Magnetization steps of spins 3/2 on an 8-site fragment of the triangular lattice

All 8 sites have spin s = 3/2. H = Σ J Sᵢ·Sⱼ over 9 bonds:
J = 1 on 1–2, 1–5, 2–3, 2–5, 3–6, 4–7, 4–8, 6–7, 7–8
Bound the lowest energy E(S) of each total spin. With M the total Sᶻ, which M are provably the ground state's in H − hM?

Bounds on E(S) are rounded outwards (lower ones down, upper ones up), and the largest ε is rounded up. Gaps, steps and percentages come from the printed numbers.

The polarized state has E(12) = 9×2.25 = 20.25. A magnon Σ uᵢS⁻ᵢ lowers this by ε if εuᵢ = Σⱼ J sⱼ(uᵢ − uⱼ). Here Σⱼ J sⱼ is 3 on {1,3,4,5,6,8} and 4.5 on {2,7}, which leads to ε(ε − 3/2)(ε − 9/2)²(ε − 6)(ε³ − (21/2)ε² + 27ε − 27/4) = 0. The largest ε is the top root of ε³ − (21/2)ε² + 27ε − 27/4, just under 6.5144. With each spin split into 2s spins 1/2, magnons are bosons whose hard cores and SᶻSᶻ repulsion (J > 0) only raise the energy, so E(12 − k) ≥ 20.25 − 6.5144k, and ε is the saturation field.

For S = 6, split H − 2.6M into solvable pieces, whose minima add up to a lower bound. S(A) sums the spins on the sites A, and a ⊗ b → c gives the sizes of two spins and of their sum. M′ is a piece's own M:
  0.2 S₁·S₅ − 0.6M′ is least at 3/2 ⊗ 3/2 → 2: 0.2×(−0.75) − 0.6×2 = −1.35; likewise S₄·S₈
  0.6 S₂·S₃ − 0.6M′ is least at 3/2 ⊗ 3/2 → 0: 0.6×(−3.75) − 0.6×0 = −2.25; likewise S₆·S₇
  S₃·S₆ − 2M′ is least at 3/2 ⊗ 3/2 → 1: −2.75 − 2×1 = −4.75
  0.2 S₂·S(1,3) is least at 3/2 ⊗ 3 → 3/2: 0.2×(−6) = −1.2; likewise S₂·S(3,5), S₇·S(4,6) and S₇·S(6,8)
  0.4 S(1,2,5)² − 2M′ is least at spin 3/2: 0.4×3.75 − 2×(3/2) = −1.5; likewise S(4,7,8)²
Bonds in several pieces get their full J: 0.8 + 0.2 = 1 on 1–2, 1–5; 0.6 + 2×0.2 = 1 on 2–3 (and bonds equivalent by symmetry). The pieces' fields total 2 + 0.6 = 2.6 on every site. Subtract the squares' s(s+1) terms, 9. The sum is −2×1.35 − 2×2.25 − 4.75 − 4×1.2 − 2×1.5 − 9 = −28.75, so at M = S, E(S) ≥ −28.75 + 2.6S.

A moment bound minimizes ⟨H⟩ requiring only ⟨O†O⟩ ≥ 0 for spin polynomials O of a given degree (at degree 3, scalars and vectors on connected sites), and that S² acts as S(S+1) in the moments used. From degree 2 it also uses two facts about a sector's lowest state: ⟨[H, Sᵢ·Sⱼ×Sₖ]⟩ = 0, and ⟨[O, [H, O]]⟩ ≥ 0 for O = Σ c Sᵢ·Sⱼ. At S = 6 the sizes are 10 (<0.1 s), 109 (<0.1 s) and 251 (0.1 s) moments. Certified bounds on E(S), with the pieces retuned for each S:
S | multiplets | magnons ≥ | pieces ≥ | degree 1 ≥ | degree 2 ≥ | degree 3 ≥ | trial ≤
11 | 7 | 13.735 | 13.250 | 5.081 | 13.555 | 13.735 | 13.736
10 | 28 | 7.221 | 6.250 | −0.544 | 7.474 | 7.619 | 7.641
9 | 84 | 0.706 | 0.250 | −5.517 | 1.990 | 2.145 | 2.240
8 | 202 | −5.808 | −5.036 | −9.766 | −2.901 | −2.742 | −2.683
7 | 406 | −12.322 | −9.350 | −13.112 | −7.186 | −7.026 | −6.900
6 | 700 | −18.837 | −13.150 | −15.501 | −10.774 | −10.634 | −10.617
5 | 1044 | −25.351 | −15.750 | −17.501 | −13.083 | −12.904 | −12.693
4 | 1351 | −31.866 | −17.625 | −19.167 | −14.953 | −14.778 | −14.526
3 | 1505 | −38.380 | −19.125 | −20.501 | −16.460 | −16.308 | −16.274
2 | 1400 | −44.894 | −20.250 | −21.501 | −17.598 | −17.479 | −17.339
1 | 1000 | −51.409 | −20.250 | −22.167 | −18.355 | −18.273 | −18.092
0 | 364 | −57.923 | −20.250 | −22.501 | −18.710 | −18.667 | −18.634

Relative to the spectrum's width, about 20.25 + 18.634 = 38.884, the worst gaps to the trial energies are 101% for magnons (at S = 0), 8.0% for pieces (at S = 4), 22% for degree 1 (at S = 11), 1.1% for degree 2 (at S = 4) and 0.65% for degree 3 (at S = 4).

M = S is lowest wherever its trial energy − hS is below the lower bound − hS′ of every other spin S′. That proves these steps below saturation:
  M = 0 between h = 0 and −18.273 + 18.634 = 0.361
  M = 1 between h = −18.092 + 18.667 = 0.575 and −17.479 + 18.092 = 0.613
  M = 2 between h = −17.339 + 18.273 = 0.934 and −16.308 + 17.339 = 1.031
  M = 3 between h = −16.274 + 17.479 = 1.205 and −14.778 + 16.274 = 1.496
  M = 6 between h = −10.617 + 12.904 = 2.287 and −7.026 + 10.617 = 3.591
  M = 7 between h = −6.9 + 10.634 = 3.734 and −2.742 + 6.9 = 4.158
  M = 8 between h = −2.683 + 7.026 = 4.343 and 2.145 + 2.683 = 4.828
  M = 9 between h = 2.24 + 2.742 = 4.982 and 7.619 − 2.24 = 5.379
  M = 10 between h = 7.641 − 2.145 = 5.496 and 13.735 − 7.641 = 6.094
  M = 11 between h = 13.736 − 7.619 = 6.117 and 20.25 − 13.736 = 6.514
The widest of these, at 1/2 of the full M, spans 20% of the saturation field. The table leaves M = 4 and 5 undecided.